The one-dimensional soft-Coulomb model of H₄

Four electrons on a continuous line repel by w(r) = 1/√(r² + 0.25), in atomic units. Fixed nuclei of charges 1, 1, 1 and 1 at x = −2.25, −0.75, 0.75 and 2.25 attract each with v(x) = −1/√((x + 2.25)² + 0.25) − 1/√((x + 0.75)² + 0.25) − 1/√((x − 0.75)² + 0.25) − 1/√((x − 2.25)² + 0.25). E is the lowest singlet, and E′ the lowest triplet. Nuclear repulsion is not included.

Bounds, including those on v, orbital energies and Onsager's cost, are rounded outwards (lower ones down, upper ones up). Gaps and the percentage recovered come from the printed numbers.

Cutting the line at ±11 with Neumann conditions can only lower E, and v ≥ −0.372 outside. With one, two, three or four electrons out there, their repulsion dropped and the rest bounded as below, the energy is at least −7.005 − 0.372 = −7.377, −5.481 − 2 × 0.372 = −6.225, −3.137 − 3 × 0.372 = −4.253 or −4 × 0.372 = −1.488. So a lower bound for |x| < 11 holds on the whole line, up to −7.377.

At the nuclei, v(0.75) = −1/√9.25 − 1/√2.5 − 2 − 1/√2.5 = −3.594 and v(2.25) = −1/√20.5 − 1/√9.25 − 1/√2.5 − 2 = −3.182. Inside the cuts, orbitals 1 to 6 have energies of at least −3.137, −2.692, −2.173, −1.634, −1.014, −0.775. Dropping w gives E ≥ −2 × 3.137 − 2 × 2.692 = −11.658.

Onsager: w is positive definite, so the four electrons with countercharges 0.8, 0.8, 0.8 and 0.8 at −2.25, −0.75, 0.75 and 2.25 have energy ≥ 0, self-terms included. In place of their repulsion, v becomes −0.2/√((x + 2.25)² + 0.25) − 0.2/√((x + 0.75)² + 0.25) − 0.2/√((x − 0.75)² + 0.25) − 0.2/√((x − 2.25)² + 0.25), at a cost of ½(4 + 0.8² + 0.8² + 0.8² + 0.8²)w(0) + 1.92w(1.5) + 1.28w(3) + 0.64w(4.5) ≤ 8.337. The new levels inside the cuts give E ≥ −2 × 0.568 − 2 × 0.348 − 8.337 = −10.169, recovering 39% of w's effect (about 3.82).

A preliminary trial state gives E ≤ −7.82. Bazley's inequality w ≥ P[P(w + c)⁻¹P]⁻¹P − c holds for any projection P and shift c > 0. If P keeps the orbital products with energy under the cutoff −7.82 + 6c, all others stay at or above −7.82, and a finite matrix gives the bound. Projected singly, the pairs in the orbitals (1,1,2,2), even or odd under exchange, would trade means for harmonic means:
pair | number | ⟨w⟩ | 1/⟨1/(w + 0.02)⟩ − 0.02
(1,1) even | 1 | 1.009 | 0.744
(1,2) odd | 3 | 0.778 − 0.279 ≈ 0.499 | 0.420
(1,2) even | 1 | 0.778 + 0.279 ≈ 1.057 | 0.795
(2,2) even | 1 | 0.796 | 0.482
First order is about −11.658 + 1.009 + 3 × 0.499 + 1.057 + 0.796 ≈ −7.299. The cutoff −7.7 keeps 116 singlets and gives −7.918. The best trial state's main configurations in the first eight orbitals have these uncertified weights.
orbitals | energy | in that matrix's lowest state | in the best trial state
(1,1,2,2) | −2 × 3.137 − 2 × 2.692 = −11.658 | 0.6555 | 0.6312
(1,1,2,4) | −2 × 3.137 − 2.692 − 1.634 = −10.600 | 0.1402 | 0.1458
(1,2,2,3) | −3.137 − 2 × 2.692 − 2.173 = −10.694 | 0.1258 | 0.1253
(1,1,3,3) | −2 × 3.137 − 2 × 2.173 = −10.620 | 0.0370 | 0.0400
(1,1,2,6) | −2 × 3.137 − 2.692 − 0.775 = −9.741 | 0.0071 | 0.0090
(1,2,2,5) | −3.137 − 2 × 2.692 − 1.014 = −9.535 | 0.0064 | 0.0075
(1,2,3,4) | −3.137 − 2.692 − 2.173 − 1.634 = −9.636 | 0.0061 | 0.0070
all others | – | 0.0219 | 0.0342

Rayleigh–Ritz with walls at ±11 gives upper bounds, and gaps are relative to w's effect, 3.82.
c | cutoff | Neumann states | lower | upper | gap | time
0.02 | −7.7 | 116 | −7.918 | −7.832 | 2.3% | 0.12 s
0.2 | −6.62 | 299 | −7.883 | −7.838 | 1.2% | 0.20 s
0.5 | −4.82 | 1092 | −7.863 | −7.843 | 0.52% | 1.1 s
With fewer states, Neumann cuts at ±4 give −7.937 inside but only −8.256 outside, and walls there give −7.755. Neumann cuts at ±6 give −7.873 inside and −7.725 outside, and walls there give −7.839. Altogether −7.863 ≤ E ≤ −7.843.

The same method encloses the other state.
state | bound without w (inside the cuts) | main orbitals and weight | lower | upper | minus E
lowest triplet | −11.139 | (1,1,2,3), 70% | −7.628 | −7.609 | [0.215, 0.254]

Moving the four nuclei gives:
spacings | nuclear repulsion | that plus E | E′ − E
0.5, 0.5, 0.5 | 3w(0.5) + 2w(1) + w(1.5) = 6.6640 | [−4.048, −4.003] | [0.227, 0.432]
1, 1, 1 | 3w(1) + 2w(2) + w(3) = 3.9822 | [−5.133, −5.084] | [0.363, 0.458]
1.5, 1.5, 1.5 | 3w(1.5) + 2w(3) + w(4.5) = 2.7758 | [−5.088, −5.067] | [0.215, 0.254]
2, 2, 2 | 3w(2) + 2w(4) + w(6) = 2.1174 | [−4.915, −4.887] | [0.083, 0.138]
3, 3, 3 | 3w(3) + 2w(6) + w(9) = 1.4295 | [−4.7230, −4.7180] | [0.0098, 0.0223]
So along this path the total has a local minimum between (0.5, 0.5, 0.5) and (2, 2, 2).